An electron in a disc with a magnetic field and a Robin wall: Temple and Lehmann bounds

In effective atomic units, H = ½(−i∇ + A)² acts in the 2D continuum region r < 4, with ∂ψ/∂r = −ψ at r = 4. The vector potential A_φ = 0.125r describes a uniform field B = 0.25. States go as e^(imφ). Enclose E, the lowest level with m = −2. Levels are counted within that sector.

Bounds, including intermediate ones, are rounded outwards (lower ones down, upper ones up). Gaps and percentages come from the printed numbers.

If E < ρ ≤ E₂, the second level, then (H − E)(H − ρ) ≥ 0. That gives Temple's E ≥ ⟨H⟩ − variance/(ρ − ⟨H⟩) whenever ⟨H⟩ < ρ. Here ½(m/r + A_φ)² = 2/r² − 0.25 + 0.0078125r². Since −0.25 + 0.0078125r² ≥ −0.25, and the second level without it is at least 1.651, E₂ ≥ 1.401. Rounding down, take ρ = 1.4.

Put r = 4x and write the radial function as r² f(x). On 0 < x < 1,
  Hf = [−x f″ − 5f′ − (8x − 4x³)f]/(32x).
The measure is x⁵ dx, and f needs f′(1) = −6f(1). The first three basis functions are
  f₁ = 4 − 3x²,  Hf₁ = 1/8 + (5/4)x² − (3/8)x⁴
  f₂ = 5x² − 4x⁴,  Hf₂ = −15/8 + (11/4)x² + (13/8)x⁴ − ½x⁶
  f₃ = 6x⁴ − 5x⁶,  Hf₃ = −6x² + (63/8)x⁴ + 2x⁶ − (5/8)x⁸
i, j | ⟨fᵢ, fⱼ⟩ | ⟨fᵢ, Hfⱼ⟩ | ⟨Hfᵢ, Hfⱼ⟩
1, 1 | 17/30 | 221/960 | 1619/13440
1, 2 | 2/5 | 1259/6720 | 1317/8960
2, 2 | 13/42 | 263/1344 | 359/1440
1, 3 | 32/105 | 2123/13440 | 8747/53760
2, 3 | 1/4 | 1525/8064 | 17071/53760
3, 3 | 53/252 | 1607/8064 | 49453/110880

Alone, f₁ has ⟨H⟩ = 13/32 ≈ 0.40625 and variance 0.04754. Subtracting 0.04754/0.9938 ≈ 0.04784 gives E ≥ 0.3584.
The 2×2 secular equation 86912ε² − 182112ε + 56153 = 0 has roots 0.37572 and 1.7197 (rounded up), so E ≤ 0.37572. Lehmann's vector, which maximizes the Temple bound, is near
  f = 5f₁ − 2f₂ = 20 − 25x² + 8x⁴,
  Hf = 35/8 + (3/4)x² − (41/8)x⁴ + x⁶,
with ⟨H⟩ = 3751/9952 ≈ 0.37691 and variance 0.002309. Subtracting 0.002309/1.023 ≈ 0.00226 gives E ≥ 0.37465.
The 3×3 secular equation ε³ − 6.12251ε² + 8.44363ε − 2.35815 ≈ 0 has roots 0.37501, 1.4702 and 4.2774 (rounded up), so E ≤ 0.37501. Lehmann's vector is near
  f = 23f₁ − 14f₂ + 3f₃ = 92 − 139x² + 74x⁴ − 15x⁶,
  Hf = 233/8 − (111/4)x² − (31/4)x⁴ + 13x⁶ − (15/8)x⁸,
with ⟨H⟩ = 90599/241504 ≈ 0.3751449 and variance 1.624e-4. Subtracting 1.624e-4/1.025 ≈ 0.0001584 gives E ≥ 0.374986.

More polynomials close the gap, which is given relative to Δ = E₂ − E ≈ 1.08:
functions | Ritz upper | Temple with Ritz's vector | Lehmann lower | gap/Δ | seconds
1 | 0.407 | 0.358 | 0.358 | 0.045 | 0.002
2 | 0.37572 | 0.37284 | 0.37475 | 9.0e-4 | 0.002
3 | 0.375007 | 0.374947 | 0.374986 | 1.9e-5 | 0.003
4 | 0.37500004 | 0.37499948 | 0.37499973 | 2.9e-7 | 0.005
6 | 0.3750000000004 | 0.3749999999911 | 0.3749999999956 | 4.4e-12 | 0.008

The lower bound that each floor gives, with three functions (the last is min Hψ/ψ for a polynomial with one node):
floor | ρ | Lehmann
potential's minimum | 1.401 | 0.3749867
local energy | 1.45 | 0.3749978
At ρ = 1.4, raising the lower bound from 0.374986 to 0.3749999999956 closes 67% of the 3-function gap.

Local-energy bounds on the same level as the outer wall moves:
outer wall's r | lower | upper
2.8 | 0.8138 | 0.8139
3.6 | 0.4739 | 0.4740
4 | 0.3749 | 0.3751
5.2 | 0.2122 | 0.2123